Anisotropic chiral Rabi model: fifth level of a sector

A doublet (σz = ±1, σ₊ = σ₋† = |↑⟩⟨↓|) couples to untruncated oscillators a and b. In units of a's quantum,
H = a†a + 2b†b + 0.1σz + (aσ₊ + a†σ₋) + 0.2(b†σ₊ + bσ₋).
Enclose the fifth-lowest eigenvalue E among the states that H connects to |0,1,↓⟩ (no quanta in a, one in b).

Bounds are rounded outwards (lower ones down, upper ones up). Gaps come from the printed numbers.

aσ₊ annihilates |0,1,↓⟩, and b†σ₊ and a†σ₋ alternately generate |0,1,↓⟩, |0,2,↑⟩, |1,2,↓⟩, |1,3,↑⟩, |2,3,↓⟩, …. In this chain d(n) = ⟨n|H|n⟩ and β(n) = ⟨n−1|H|n⟩², counting sites from 0.
|j,j+1,↓⟩: d(2j) = j + 2(j+1) − 0.1 = 3j + 1.9, β(2j) = j.
|j,j+2,↑⟩: d(2j+1) = j + 2(j+2) + 0.1 = 3j + 4.1, β(2j+1) = 0.04(j+2).
Thus d = 1.9, 4.1, 4.9, 7.1, 7.9, 10.1, 10.9, 13.1, … and β = 0, 0.08, 1, 0.12, 2, 0.16, 3, 0.2, ….

For any weight q > 0, a link can lower the energy by at most qψ(n)² + (β/q)ψ(n−1)², by a completed square. So H ≥ diag R, with R(n) = d(n) − q(n) − β(n+1)/q(n+1) and q(0) = 0. For the tail, q(2j) = 0.5j and q(2j+1) = 0.5(j+2) give
R(2j) = 3j + 1.9 − 0.5j − 0.08 = 2.5j + 1.82,
R(2j+1) = 3j + 4.1 − 0.5(j+2) − 2 = 2.5j + 1.1.
Beyond site 8, R(n) ≥ R(9) = 11.1 ≥ x = 8.565, so there the pivots of H − x, eliminated inwards by p(n) = d(n) − x − β(n+1)/p(n+1), are at least q(n). From q(9) = 3, rounding down:
p(8): 5.335 − 0.24/3 → 5.255
p(7): 4.535 − 4/5.255 → 3.773
p(6): 2.335 − 0.2/3.773 → 2.281
p(5): 1.535 − 3/2.281 → 0.219
p(4): −0.665 − 0.16/0.219 → −1.396
p(3): −1.465 + 2/1.396 → −0.033
p(2): −3.665 + 0.12/0.033 → −0.029
p(1): −4.465 + 1/0.029 → 30.017
p(0): −6.665 − 0.08/30.017 → −6.668
With four negative pivots, Sylvester's law of inertia allows at most four levels below x, so E ≥ 8.565.

Cutting the chain after site 8 can only raise each level (Ritz). At x = 8.567, rounding up:
p(8): 5.333 → 5.333
p(7): 4.533 − 4/5.333 → 3.783
p(6): 2.333 − 0.2/3.783 → 2.281
p(5): 1.533 − 3/2.281 → 0.218
p(4): −0.667 − 0.16/0.218 → −1.4
p(3): −1.467 + 2/1.4 → −0.038
p(2): −3.667 + 0.12/0.038 → −0.509
p(1): −4.467 + 1/0.509 → −2.502
p(0): −6.667 + 0.08/2.502 → −6.635
Five are negative, so E < 8.567.

Likewise, with more digits and enough sites to converge, for levels 1 to 6:
level | uncoupled | lower | upper
1 | 1.9 | 1.8581 | 1.8582
2 | 4.1 | 3.4458 | 3.4459
3 | 4.9 | 5.4814 | 5.4815
4 | 7.1 | 6.1159 | 6.1160
5 | 7.9 | 8.5660 | 8.5661
6 | 10.1 | 9.1167 | 9.1168
Levels 5 and 6 stay at least 0.550 apart.

Levels 4 to 6 have the mean spacing D ≈ 1.50. Each row is a separate certificate, whose pivots keep more digits than the worked ones.
last site kept | lower (pivots) | upper (chain cut there) | gap/D | time
4 | 6.10 (tail) | 8.99 | 1.9 | 3 ms
5 | 8.02 | 8.90 | 0.59 | 3 ms
6 | 8.558 | 8.580 | 0.015 | 3 ms
7 | 8.5591 | 8.5684 | 0.0062 | 3 ms
9 | 8.5660425 | 8.5660487 | 4.1e-6 | 3 ms
10 | 8.566047164 | 8.566047180 | 1.1e-8 | 3 ms
(tail): set by the least R further out.

The uncertified eigenvector's largest weights are 46% on |2,4,↑⟩, 26% on |3,4,↓⟩ and 14% on |2,3,↓⟩, with ⟨a†a⟩ ≈ 2.13, ⟨b†b⟩ ≈ 3.73 and ⟨σz⟩ ≈ 0.193.